The terms of spin 3/2 of g⁹ with a reversed quadrupole force: a test of Hund's first rule by pair counting

Nine electrons occupy the 18 states of one l = 4 shell, without spin–orbit coupling. With n_λ the number of pairs of orbital angular momentum λ,
H = 79 n₀ − 100 n₁ − 46 n₂ − 53 n₃ + 23 n₄ + 31 n₅ + 72 n₆ − 2 n₇ − 38 n₈,
scaled and rounded from Coulomb repulsion on a sphere's surface, with the monopole part dropped and the quadrupole part reversed. Bound E, the lowest of the 396 terms of spin 3/2, and compare it with the term that Hund's rules pick.

Bounds are rounded outwards (lower ones down, upper ones up), and the certificate's collected terms down. Gaps and percentages come from the printed numbers.

Hund's term ¹⁰S occurs once and contains the determinant with m = 4, …, −4 up. That has n₁ = 3, n₃ = 7, n₅ = 11 and n₇ = 15, so E(¹⁰S) = −360. Likewise m = 4, 3, 2, 1, 0, −1 up and m = 4, 3, 2 down is a ⁴X state with n₁ = 23/20, n₂ ≈ 0.419, n₃ = 173/55, n₄ ≈ 1.43, n₅ = 373/52, n₆ ≈ 3.10, n₇ ≈ 14.03 and n₈ ≈ 5.55, so, from the unrounded numbers, E ≤ −61.8.

Minimizing ⟨H⟩ over mean n_λ ≥ 0, under conditions that every state obeys, bounds E from below. Of the 36 pairs, spin 3/2 makes Y = n₁ + n₃ + n₅ + n₇ = S(S + 1)/2 + 3·9·7/8 = 51/2 triplets. So E ≥ −3033.0, at n₁ = 51/2 and n₂ = 21/2. The squares of the charge and spin multipoles of rank k ≤ 8 can't be negative: G_k = 9 + 2 Σ R_k n_λ ≥ 0 and G′_k = 27 + 2 (Σ_(λ odd) − 3 Σ_(λ even)) R_k n_λ ≥ 0, with the 6j symbol R_k = 9(−1)^λ{4 4 λ; 4 4 k}. With v particles unpaired (the seniority), the quasi-spin Casimir gives n₀ = (9 − v)(11 − v)/36. The levels divide into 8 with v = 3, 70 with v = 5, 188 with v = 7 and 130 with v = 9, so n₀ ≤ 4/3.

Each step imposes the violated condition that raises the bound most. Only the closest runners-up are named, and bounds come from the unrounded minima.
1. G₈ = 9 + (24310 n₀ − 19448 n₁ + 12376 n₂ − 6188 n₃ + 2380 n₄ − 680 n₅ + 136 n₆ − 17 n₇ + n₈)/12155 is −21.1 there. Imposing G₈ ≥ 0 gives E ≥ −2123.6, at n₁ = 123/20, n₂ = 21/2 and n₃ = 387/20. In its place, G₁ (which was −57) would give −2126.9, G′₈ (which was −46) would give −2354.4 and G₃ (which was −31) would give −2419.7.
2. G₁ = 9 − (20 n₀ + 19 n₁ + 17 n₂ + 14 n₃ + 10 n₄ + 5 n₅ − n₆ − 8 n₇ − 16 n₈)/10 is −47.6 there. Imposing G₁ ≥ 0 gives E ≥ −1455.8, at n₂ ≈ 0.953, n₃ ≈ 19.57, n₇ ≈ 5.93 and n₈ ≈ 9.55. In its place, G′₈ (which was −25) would give −1808.2, G₄ (which was −6.3) would give −1994.4 and G′₇ (which was −3.8) would give −2089.1.
3. G₄ = 9 + (2002 n₀ + 1001 n₁ − 299 n₂ − 949 n₃ − 467 n₄ + 581 n₅ + 721 n₆ − 784 n₇ + 196 n₈)/1001 is −12.6 there. Imposing G₄ ≥ 0 gives E ≥ −1441.2, at n₁ ≈ 6.82, n₂ ≈ 4.69, n₃ ≈ 5.60, n₇ ≈ 13.09 and n₈ ≈ 5.81. In its place, G′₁ (which was −37) would give −1444.9.
4. G₃ = 9 − (770 n₀ + 539 n₁ + 167 n₂ − 191 n₃ − 365 n₄ − 245 n₅ + 119 n₆ + 392 n₇ − 196 n₈)/385 is −10.2 there. Imposing G₃ ≥ 0 gives E ≥ −1322.1, at n₁ ≈ 4.97, n₂ ≈ 3.36, n₃ ≈ 8.51, n₅ ≈ 2.29, n₇ ≈ 9.73 and n₈ ≈ 7.14. In its place, G′₈ (which was −1.1) would give −1417.3.
5. G′₁ = 27 + (60 n₀ − 19 n₁ + 51 n₂ − 14 n₃ + 30 n₄ − 5 n₅ − 3 n₆ + 8 n₇ − 48 n₈)/10 is −4.9 there. Imposing G′₁ ≥ 0 gives E ≥ −1250.9, at n₁ = 97/21, n₂ = 41/11, n₃ = 799/99, n₅ = 178/63, n₇ = 659/66 and n₈ = 149/22. In its place, G′₂ (which was −1.2) would give −1296.9.
6. G′₂ = 27 − (4620 n₀ − 1309 n₁ + 2649 n₂ − 334 n₃ − 690 n₄ + 665 n₅ − 2373 n₆ + 392 n₇ + 2352 n₈)/770 is −2.68 there. Imposing G′₂ ≥ 0 gives E ≥ −1234.8, at n₁ ≈ 4.84, n₂ ≈ 3.31, n₃ ≈ 7.92, n₄ ≈ 0.535, n₅ ≈ 2.63, n₇ ≈ 10.11 and n₈ ≈ 6.66.
Now all 17 hold. For a certificate, subtract the conditions with rounded multipliers, collect terms, and give all 36 pairs the lowest coefficient:
H ≥ H − 35.698 G₁ − 25.514 G₄ − 41.236 G₃ − 16.527 G′₁ − 6.0001 G′₂ − 44.694 (Y − 51/2)
≥ −390.567 + 118.678 n₀ − 23.451 n₁ − 23.452 n₂ − 23.451 n₃ − 23.451 n₄ − 23.450 n₅ + 49.265 n₆ − 23.451 n₇ − 23.449 n₈
≥ −390.567 − 36·23.452 ≥ −1234.9. The unrounded certificate, which isn't printed, proves the stronger −1234.8.

The best S = 3/2 vector in 500 determinants, with n_λ ≈ 0.25, 3.86, 1.80, 5.79, 1.80, 6.00, 1.81, 9.84, 4.85, gives E ≤ −602.5. Its excess of 632.4 over −1234.9 comes from the certificate's terms (multiplier times value in the unrounded state), led by 16.527·8.69 for G′₁ (23%), 72.717·1.81 for n₆ (21%), 25.514·4.52 for G₄ (18%), 41.236·2.61 for G₃ (17%) and 6.0001·10.6 for G′₂ (10%). The linear program (3 ms) leaves a gap of 261% of 242.5, that vector's distance to ¹⁰S. For O cubic in the fermion operators, O†O + OO† ≥ 0 has no three-body part. These T1 and T2 conditions (0.1 s) raise the bound to −751.5 (gap 61%).
So −391.5 ≤ E − E(¹⁰S) ≤ −242.5, with the lower bound from the run with T1 and T2, whose own certificate isn't printed. The trial state proves that ¹⁰S isn't the ground term.

Lower and upper bounds on the lowest term of each spin, measured from ¹⁰S:
S | how many | linear program | + T1, T2 | at most
9/2 | 1 | 0.0 | 0.0 | 0.0
7/2 | 8 | −412.4 | −167.8 | 6.4
5/2 | 95 | −733.0 | −298.3 | −178.5
3/2 | 396 | −874.8 | −391.5 | −242.5
1/2 | 570 | −941.9 | −447.3 | −308.1
These bounds leave S = 3/2 or 1/2 open for the ground state.